How many s, p, d and f electrons does Pm¹⁷⁺ have?

Pm¹⁷⁺ (ruthenium-like promethium) has 44 electrons and a fixed nucleus, with H = Σᵢ(−½∇ᵢ² − 61/rᵢ) + W (continuum, nonrelativistic, atomic units), where W sums 1/rᵢⱼ over 946 pairs. Let n count the electrons with orbital angular momentum l. Bound ⟨n⟩ in an exact ground state, of energy E.

Bounds are rounded outwards (lower ones down, upper ones up). The gap and percentages come from the printed numbers.

The Hartree–Fock determinant [Kr] 4d⁸ ³F gives E ≤ −9555. So for any number t, a lower bound L on H + tn gives, in the ground state, t⟨n⟩ ≥ L − E ≥ L + 9555. Smearing the 44 electrons to Gaussians of width s lowers their repulsion, and their difference from a screening charge (charges q shaped like exp(−r²/a²)) has a positive Coulomb energy. Dropping that square gives Onsager's inequality W ≥ Σᵢu(rᵢ) − D, with u(r) = maxₛ[Σq erf(r/√(a² + s²))/r − 1/(√(2π)s)] and D = ΣΣqq′/√(π(a² + a′²)). That leaves independent electrons, whose lowest levels we add up. At t = 0, (q, a) = (1.7, 0.024), (6.2, 0.07), (16.5, 0.19), (19.4, 0.51) gives D ≤ 3029.44 (the unrounded sum of self-energies near 48.0, 219, 572, 294 and cross terms near 161, 165, 72.9, 570, 264, 664). At a few radii, with one term for each Gaussian and the smeared electron's self-energy last, adding the terms as rounded:

r | best s | u(r) | screened charge 61 − ru
0.01 | 0.016 | 64 + 97 + 98 + 43 − 25 = 277 | 58.2
0.02 | 0.018 | 56 + 94 + 97 + 43 − 22 = 268 | 55.6
0.05 | 0.027 | 32.3 + 81.1 + 94.9 + 42.7 − 14.8 = 236.2 | 49.2
0.1 | 0.042 | 16.9 + 56.8 + 87.9 + 42.2 − 9.5 = 194.3 | 41.6
0.2 | 0.071 | 8.5 + 30.9 + 69.0 + 40.5 − 5.6 = 143.3 | 32.3
0.5 | 0.17 | 3.40 + 12.40 + 32.82 + 31.49 − 2.35 = 77.76 | 22.1
1 | 0.37 | 1.70 + 6.20 + 16.49 + 18.92 − 1.08 = 42.23 | 18.8

Lower bounds on the filled levels of −½∇² − 61/r + u are 1s² −1598.22, 2s² −268.03, 2p⁶ −256.24, 3s² −71.44, 3p⁶ −66.11, 3d¹⁰ −55.98, 4s² −25.66, 4p⁶ −23.50, 4d⁸ −19.58, so E ≥ −6718.24 − 3029.44 ≥ −9748. That gap, 193 or 2.0% of the upper bound's size, gets divided by t, so t can't be small, while a large t distorts the atom.

The term tn shifts every level of one l by t, so t > 0 bounds the count from below and t < 0 from above. Each time the screening is refitted and the levels are refilled. An l that the determinant leaves empty is only lowered. The table has the best t of a round series, and, if that gives information, a smaller and a larger one.

l | t | L | count
s | 100 | −9221 | ≥ 3.3
s | 200 | −8821 | ≥ 3.6
s | 500 | −8100 | ≥ 2.9
s | −15 | −9888 | ≤ 22.2
s | −30 | −10119 | ≤ 18.8
s | −70 | −10992 | ≤ 20.6
p | 20 | −9465 | ≥ 4.5
p | 50 | −9105 | ≥ 9.0
p | 100 | −8783 | ≥ 7.7
p | −20 | −10187 | ≤ 31.6
p | −50 | −11022 | ≤ 29.4
p | −100 | −12711 | ≤ 31.6
d | 20 | −9509 | ≥ 2.3
d | 50 | −9241 | ≥ 6.2
d | 100 | −9223 | ≥ 3.3
d | −30 | −10431 | ≤ 29.2
d | −70 | −11504 | ≤ 27.9
d | −150 | −14201 | ≤ 31.0
f | −20 | −9940 | ≤ 19.3
f | −50 | −10421 | ≤ 17.4
f | −100 | −11775 | ≤ 22.2

With the s levels raised by 200, (q, a) = (1.8, 0.025), (5.9, 0.072), (14.8, 0.18), (21.3, 0.51) gives D ≤ 2933.58 and, per electron, the lower bounds 1s² −1403.79, 2p⁶ −260.24, 2s² −71.77, 3p⁶ −68.44, 3d¹⁰ −58.49, 4p⁶ −24.20, 4d¹⁰ −20.28, 4f² −15.39, so H + tn ≥ −5886.88 − 2933.58 ≥ −8821. Compared with t = 0, the filling has 2 more in 4d and 2 more in 4f, with 2 fewer in 3s and 2 fewer in 4s. Hence the s count is ≥ (−8821 + 9555)/200 ≥ 3.6.

With the p levels raised by 50, (q, a) = (1.8, 0.025), (6, 0.073), (16.7, 0.19), (19.3, 0.52) gives D ≤ 2991.28 and, per electron, the lower bounds 1s² −1602.15, 2s² −269.59, 2p⁶ −208.13, 3s² −72.08, 3d¹⁰ −56.63, 4s² −25.92, 4d¹⁰ −19.83, 3p⁶ −16.79, 4f⁴ −14.93, so H + tn ≥ −6113.32 − 2991.28 ≥ −9105. Compared with t = 0, the filling has 2 more in 4d and 4 more in 4f, with 6 fewer in 4p. Hence the p count is ≥ (−9105 + 9555)/50 ≥ 9.0.

With the d levels raised by 50, (q, a) = (1.7, 0.024), (6.3, 0.07), (12, 0.2), (23.8, 0.49) gives D ≤ 2746.62 and, per electron, the lower bounds 1s² −1614.70, 2s² −281.55, 2p⁶ −270.52, 3s² −77.65, 3p⁶ −72.77, 4s² −27.20, 4p⁶ −25.08, 4f¹⁴ −16.10, 3d⁴ −13.93, so H + tn ≥ −6493.54 − 2746.62 ≥ −9241. Compared with t = 0, the filling has 14 more in 4f, with 6 fewer in 3d and 8 fewer in 4d. Hence the d count is ≥ (−9241 + 9555)/50 ≥ 6.2.

Taking the best rows, and that each count lies between 0 and 44:

l | determinant | certified
s | 2 + 2 + 2 + 2 | 3.6 to 18.8
p | 6 + 6 + 6 | 9.0 to 29.4
d | 10 + 8 | 6.2 to 27.9
f | 0 | 0.0 to 17.4

The lower bounds account for 18.8 of the 44 electrons, or 43%. The table shows a positive mean count for s, p and d, and leaves that open for f.